Testing a local energy checked on a grid for a quadratic-plus-cubic potential in five dimensions

(a) A particle in five dimensions has H = −∇² + V with V = 2r³ + r²/4 (ħ²/2m = 1). E₀ is its lowest energy with angular momentum ℓ = 1. Writing ψ = rYf(r), with Y a spherical harmonic, makes f a radial function in 7 dimensions, with ∇²f = f″ + 6f′/r and weight r⁶. Let C be the least value of Hξ/ξ at r = 1/2, 1 and 2, where ξ > 0 stands for f and has −ξ′/ξ = 2r. Prove or refute the claim E₀ ≥ C.
(b) E₀ is its lowest energy with angular momentum ℓ = 2. Writing ψ = r²Yf(r), with Y a spherical harmonic, makes f a radial function in 9 dimensions, with ∇²f = f″ + 8f′/r and weight r⁸. Let C be the least value of Hξ/ξ at r = 1/2, 1 and 2, where ξ > 0 stands for f and has −ξ′/ξ = 9r/4. The rest is as in (a).
(c) E₀ is its lowest energy with angular momentum ℓ = 3. Writing ψ = r³Yf(r), with Y a spherical harmonic, makes f a radial function in 11 dimensions, with ∇²f = f″ + 10f′/r and weight r¹⁰. Let C be the least value of Hξ/ξ at r = 1/2, 1 and 2, where ξ > 0 stands for f and has −ξ′/ξ = 7r/3. The rest is as in (a).

Bounds are rounded outwards (lower ones down, upper ones up), and in the proof C is rounded towards E₀. Gaps and percentages come from the rounded numbers as printed.

(a) The local energy is 2r³ + r²/4 + 14 − 4r² = 2r³ − 15r²/4 + 14, with the values
  r = 1/2: 1/4 − 15/16 + 14 = 213/16
  r = 1: 2 − 15/4 + 14 = 49/4
  r = 2: 16 − 15 + 14 = 15
so C = 49/4 = 12.25. But at r = 4/3 it is 128/27 − 20/3 + 14 = 326/27, which is lower, so Barta's inequality with ξ does not give C.

For real W(r), integrating ‖f′ + Wf‖² by parts gives H = A†A + U, with A = d/dr + W and U = V + div W − W², where div W = W′ + 6W/r (it is enough to treat f that vanish near r = 0). As A†A ≥ 0, E₀ ≥ inf U, and a number lies under U if the difference can be written with no negative term. With W = kr + b + a/r, U = 2r³ + (1/4 − k²)r² − 2bkr − 2ak − b² + 7k + (6b − 2ab)/r + (5a − a²)/r², and inf U is largest near a = 0.563, b = −1.35 and k = 2.78. For W = 14r/5 − 7/5 + 3/(5r),
  div W = 98/5 − 42/(5r) + 3/r² and W² = 196r²/25 − 196r/25 + 133/25 − 42/(25r) + 9/(25r²)
  U = 2r³ − 759r²/100 + 196r/25 + 357/25 − 168/(25r) + 66/(25r²)
  r²(U − 62/5) = 2r⁵ − 759r⁴/100 + 196r³/25 + 47r²/25 − 168r/25 + 66/25 = (r − 3/2)²[2r(r − 3/4)² + (141/100)(r − 511/564)² + 2267/225600] + 21/1600 ≥ 0
so E₀ ≥ 62/5 = 12.4. That exceeds C, so the claim is true here.

Upper bound. The mean energy of any trial state is at least E₀. The state f = e^(−a²r²/2) has ⟨rⁿ⁺²⟩/⟨rⁿ⟩ = (n + 7)/(2a²) and ⟨r⟩ = 16/(5√π·a), and kinetic energy 7a²/2. So ⟨H⟩ = 7a²/2 + 128/(5√π·a³) + 7/(8a²), which has a minimum near a = 1.46, and a = 36/25 gives E₀ ≤ 4536/625 + 6250/(729√π) + 4375/10368 < 12.517.

So 12.400 ≤ E₀ ≤ 12.517, a gap of 0.94% of the height above the bottom of the well. Numerically (uncertified) E₀ ≈ 12.4912. On the same scale the lower bound misses it by 0.73%, and the upper by 0.21%. C = 12.25 lies below the numerical E₀ by 1.9% of that scale.

(b) The local energy is 2r³ + r²/4 + 81/4 − 81r²/16 = 2r³ − 77r²/16 + 81/4, with the values
  r = 1/2: 1/4 − 77/64 + 81/4 = 1235/64
  r = 1: 2 − 77/16 + 81/4 = 279/16
  r = 2: 16 − 77/4 + 81/4 = 17
so C = 17. But at r = 3/2 it is 27/4 − 693/64 + 81/4 = 1035/64, which is lower, so Barta's inequality with ξ does not give C.

The state f = e^(−a²r²/2) has ⟨rⁿ⁺²⟩/⟨rⁿ⟩ = (n + 9)/(2a²) and ⟨r⟩ = 128/(35√π·a), and kinetic energy 9a²/2. So ⟨H⟩ = 9a²/2 + 256/(7√π·a³) + 9/(8a²), which has a minimum near a = 1.49, and a = 3/2 gives E₀ ≤ 81/8 + 2048/(189√π) + 1/2 < 16.739. That is less than C, so the claim is false.

A valid lower bound. For real W(r), integrating ‖f′ + Wf‖² by parts gives H = A†A + U, with A = d/dr + W and U = V + div W − W², where div W = W′ + 8W/r (it is enough to treat f that vanish near r = 0). With W = kr + b + a/r, U = 2r³ + (1/4 − k²)r² − 2bkr − 2ak − b² + 9k + (8b − 2ab)/r + (7a − a²)/r², and inf U is largest near a = 0.806, b = −1.72 and k = 2.97. For W = 89r/30 − 26/15 + 5/(6r),
  div W = 267/10 − 208/(15r) + 35/(6r²) and W² = 7921r²/900 − 2314r/225 + 3577/450 − 26/(9r) + 25/(36r²)
  U = 2r³ − 1924r²/225 + 2314r/225 + 4219/225 − 494/(45r) + 185/(36r²)
  r²(U − 499/30) = 2r⁵ − 1924r⁴/225 + 2314r³/225 + 953r²/450 − 494r/45 + 185/36 = (r − 1)²[2r(r − 5/3)² + (476/225)(r − 717/476)² + 865/15708] + (49/275)(r − 53/42)² ≥ 0
so E₀ ≥ 499/30 > 16.633.

So 16.633 ≤ E₀ ≤ 16.739, a gap of 0.63% of the height above the bottom of the well. Numerically (uncertified) E₀ ≈ 16.7116. On the same scale the lower bound misses it by 0.47%, and the upper by 0.16%. C = 17 lies above the numerical E₀ by 1.7% of that scale.

(c) The local energy is 2r³ + r²/4 + 77/3 − 49r²/9 = 2r³ − 187r²/36 + 77/3, with the values
  r = 1/2: 1/4 − 187/144 + 77/3 = 3545/144
  r = 1: 2 − 187/36 + 77/3 = 809/36
  r = 2: 16 − 187/9 + 77/3 = 188/9
so C = 188/9 < 20.889. But at r = 5/3 it is 250/27 − 4675/324 + 77/3 = 6641/324, which is lower, so Barta's inequality with ξ does not give C.

For real W(r), integrating ‖f′ + Wf‖² by parts gives H = A†A + U, with A = d/dr + W and U = V + div W − W², where div W = W′ + 10W/r (it is enough to treat f that vanish near r = 0). With W = kr + b + a/r, U = 2r³ + (1/4 − k²)r² − 2bkr − 2ak − b² + 11k + (10b − 2ab)/r + (9a − a²)/r², and inf U is largest near a = 1.05, b = −2.05 and k = 3.13. For W = 31r/10 − 2 + 31/(30r),
  div W = 341/10 − 20/r + 93/(10r²) and W² = 961r²/100 − 62r/5 + 1561/150 − 62/(15r) + 961/(900r²)
  U = 2r³ − 234r²/25 + 62r/5 + 1777/75 − 238/(15r) + 7409/(900r²)
  r²(U − 841/40) = 2r⁵ − 234r⁴/25 + 62r³/5 + 1601r²/600 − 238r/15 + 7409/900 = (r − 7/6)²[2r(r − 5/3)² + (148/75)(r − 7/4)² + 4804r/77175 + 71/14700] + 799r³/51450 + 257r²/264600 ≥ 0
so E₀ ≥ 841/40 = 21.025. That exceeds C, so the claim is true here.

Upper bound. The mean energy of any trial state is at least E₀. The state f = e^(−a²r²/2) has ⟨rⁿ⁺²⟩/⟨rⁿ⟩ = (n + 11)/(2a²) and ⟨r⟩ = 256/(63√π·a), and kinetic energy 11a²/2. So ⟨H⟩ = 11a²/2 + 1024/(21√π·a³) + 11/(8a²), which has a minimum near a = 1.51, and a = 3/2 gives E₀ ≤ 99/8 + 8192/(567√π) + 11/18 < 21.138.

So 21.025 ≤ E₀ ≤ 21.138, a gap of 0.54% of the height above the bottom of the well. Numerically (uncertified) E₀ ≈ 21.1096. On the same scale the lower bound misses it by 0.40%, and the upper by 0.13%. C ≈ 20.8889 lies below the numerical E₀ by 1.0% of that scale.